The equation of state of the Kondo lattice model on the trimerized chain

Spin-½ electrons move on an infinite one-dimensional lattice with sites A, B and C in each cell. Each site i also has a localized spin ½, labelled i′. Each cell's bonds, with the far end's cell offset in brackets, are of two types:
  α (in trimers): A–B, B–C, with t = 1
  β (between trimers): C–A(1), with t = 0.8
Each site has two bonds.

  H = −Σ_bonds t T_ij + Σ_sites J_K S_i·S_i′,

with T_ij = Σ_σ (c†_iσ c_jσ + h.c.), n_i = n_i↑ + n_i↓ and S_i the spin at i. Here J_K = 6. Let e(n) be the ground-state energy per site at n electrons per site. What do bounds on it prove about the chemical potential, the charge gap at n = 2/3 and phase separation?

Bounds are rounded outwards (lower ones down, upper ones up), the lines' intercepts down and trial values Φ up. Percentages come from the printed numbers.

Lower bounds come from Anderson's argument. In a symmetry-averaged state equivalent terms have equal means, so one cell of H − μ Σ n_i has the same mean as any cluster operator h with the same total coefficient for each type of term. That mean is at least the lowest level of h over all particle numbers. The equivalent sites are A ~ C. The coefficients are optimized on the sites B0 C0 A1, and then on A0 B0 C0 A1 B1, there with T_ij and S_i·S_j allowed on further pairs, in 3 s a point. Sites are named by position, so B1 is site B of cell 1. Upper bounds are from matrix-product states of bond dimension up to 56. The gap between the two is given relative to the energy that the upper bound gains over uncorrelated sites, filled at random so as to minimize just the on-site terms.

At n = 2/3, with sites numbered from 1 as listed, the coefficients on three sites, at μ = −3.69, round to
  h = −2 T_12 − 0.8 T_23 + 9.35 S_2·S_2′ + 2.65 S_3·S_3′ + 6 S_1·S_1′ + 5.71 n_2 + 1.67 n_3 + 3.69 n_1.
With 0, 1, 2, … electrons the lowest levels are about 0.00, −2.52, −2.939, −2.890, 0.80, 8.89, 22.14. The proved minimum gives e ≥ [−2.9390 − 3.69 × 2]/3 ≥ −3.4397.

The table's other lower bounds, including all those on 5 sites, come from separate certificates that are not shown. Unless stated otherwise, what follows uses the better lower bound in each row. Each certificate holds at every density, as a line of slope μ below e(n).
n | lower bound, 3 sites | lower bound, 5 sites | upper bound | uncorrelated sites | gap | the better bound's line
1/6 | −0.9534 | −0.9448 | −0.9360 | −0.7500 | 4.7% | −0.0002 − 5.668n
1/3 | −1.9065 | −1.8416 | −1.8261 | −1.5000 | 4.8% | −0.106 − 5.207n
1/2 | −2.7315 | −2.6499 | −2.6271 | −2.2500 | 6.0% | −0.3669 − 4.566n
2/3 | −3.4397 | −3.3669 | −3.3458 | −3.0000 | 6.1% | −0.7049 − 3.993n
5/6 | −4.0466 | −4.0084 | −3.9888 | −3.7500 | 8.2% | −0.9726 − 3.643n
1 | −4.6254 | −4.5991 | −4.5988 | −4.5000 | 0.30% | −4.5991
7/6 | −4.0466 | −4.0084 | −3.9888 | −3.7500 | 8.2% | −8.2586 + 3.643n
Exactly, e(0) = 0 and e(2) = 0.

Since e is convex, its slopes on either side of n lie between those of any chords to a lower and a higher density. The best chords give:
  n = 1/6: μ ≥ (−0.9448 − 0)/(1/6) ≥ −5.67 and μ ≤ (−1.8261 + 0.9448)/(1/6) ≤ −5.28
  n = 1/3: μ ≥ (−1.8416 + 0.9360)/(1/6) ≥ −5.44 and μ ≤ (−2.6271 + 1.8416)/(1/6) ≤ −4.71
  n = 1/2: μ ≥ (−2.6499 + 1.8261)/(1/6) ≥ −4.95 and μ ≤ (−3.3458 + 2.6499)/(1/6) ≤ −4.17
  n = 2/3: μ ≥ (−3.3669 + 2.6271)/(1/6) ≥ −4.44 and μ ≤ (−3.9888 + 3.3669)/(1/6) ≤ −3.73
  n = 5/6: μ ≥ (−4.0084 + 3.3458)/(1/6) ≥ −3.98 and μ ≤ (−4.5988 + 4.0084)/(1/6) ≤ −3.54
  n = 1: μ ≥ (−4.5991 + 3.9888)/(1/6) ≥ −3.67 and μ ≤ (−3.9888 + 4.5991)/(1/6) ≤ 3.67
  n = 7/6: μ ≥ (−4.0084 + 4.5988)/(1/6) ≥ 3.54 and μ ≤ (0 + 4.0084)/(5/6) ≤ 4.82
The charge gap at n = 2/3, the jump of the slope, is at most −3.73 + 4.44 = 0.71. Chords cannot show that it is positive.

If two densities coexist, e is linear between them. That rules out these pairs, and any that enclose them:
  0 and 1/3: mixed with weights 1/2 and 1/2, they have energy at least −0.9208, but e(1/6) ≤ −0.9360;
  1/6 and 1/2: mixed with weights 1/2 and 1/2, they have energy at least −1.7974, but e(1/3) ≤ −1.8261;
  1/3 and 2/3: mixed with weights 1/2 and 1/2, they have energy at least −2.6043, but e(1/2) ≤ −2.6271;
  1/2 and 5/6: mixed with weights 1/2 and 1/2, they have energy at least −3.3292, but e(2/3) ≤ −3.3458;
  2/3 and 1: mixed with weights 1/2 and 1/2, they have energy at least −3.9830, but e(5/6) ≤ −3.9888;
  5/6 and 7/6: mixed with weights 1/2 and 1/2, they have energy at least −4.0084, but e(1) ≤ −4.5988;
  1 and 2: mixed with weights 5/6 and 1/6, they have energy at least −3.8326, but e(7/6) ≤ −3.9888.

At a given μ the density minimizes e − μn. A line a + sn and a trial value Φ of e − μn then require a + (s − μ)n ≤ Φ.
  At μ = −4 the state with n = 2/3 reaches −0.6791, so n ≥ (−0.6791 + 0.3669)/(−4.566 + 4) ≥ 0.55 and n ≤ (−0.6791 + 0.9726)/(−3.643 + 4) ≤ 0.83.
  At μ = −2 the state with n = 1 reaches −2.5988, so n ≥ (−2.5988 + 0.9726)/(−3.643 + 2) ≥ 0.98 and n ≤ (−2.5988 + 4.5991)/(0 + 2) ≤ 1.01.
  At μ = 0 the state with n = 1 reaches −4.5988, so n ≥ (−4.5988 + 0.9726)/(−3.643) ≥ 0.99 and n ≤ (−4.5988 + 8.2586)/3.643 ≤ 1.01.
  At μ = 2 the state with n = 1 reaches −6.5988, so n ≥ (−6.5988 + 4.5991)/(0 − 2) ≥ 0.99 and n ≤ (−6.5988 + 8.2586)/(3.643 − 2) ≤ 1.02.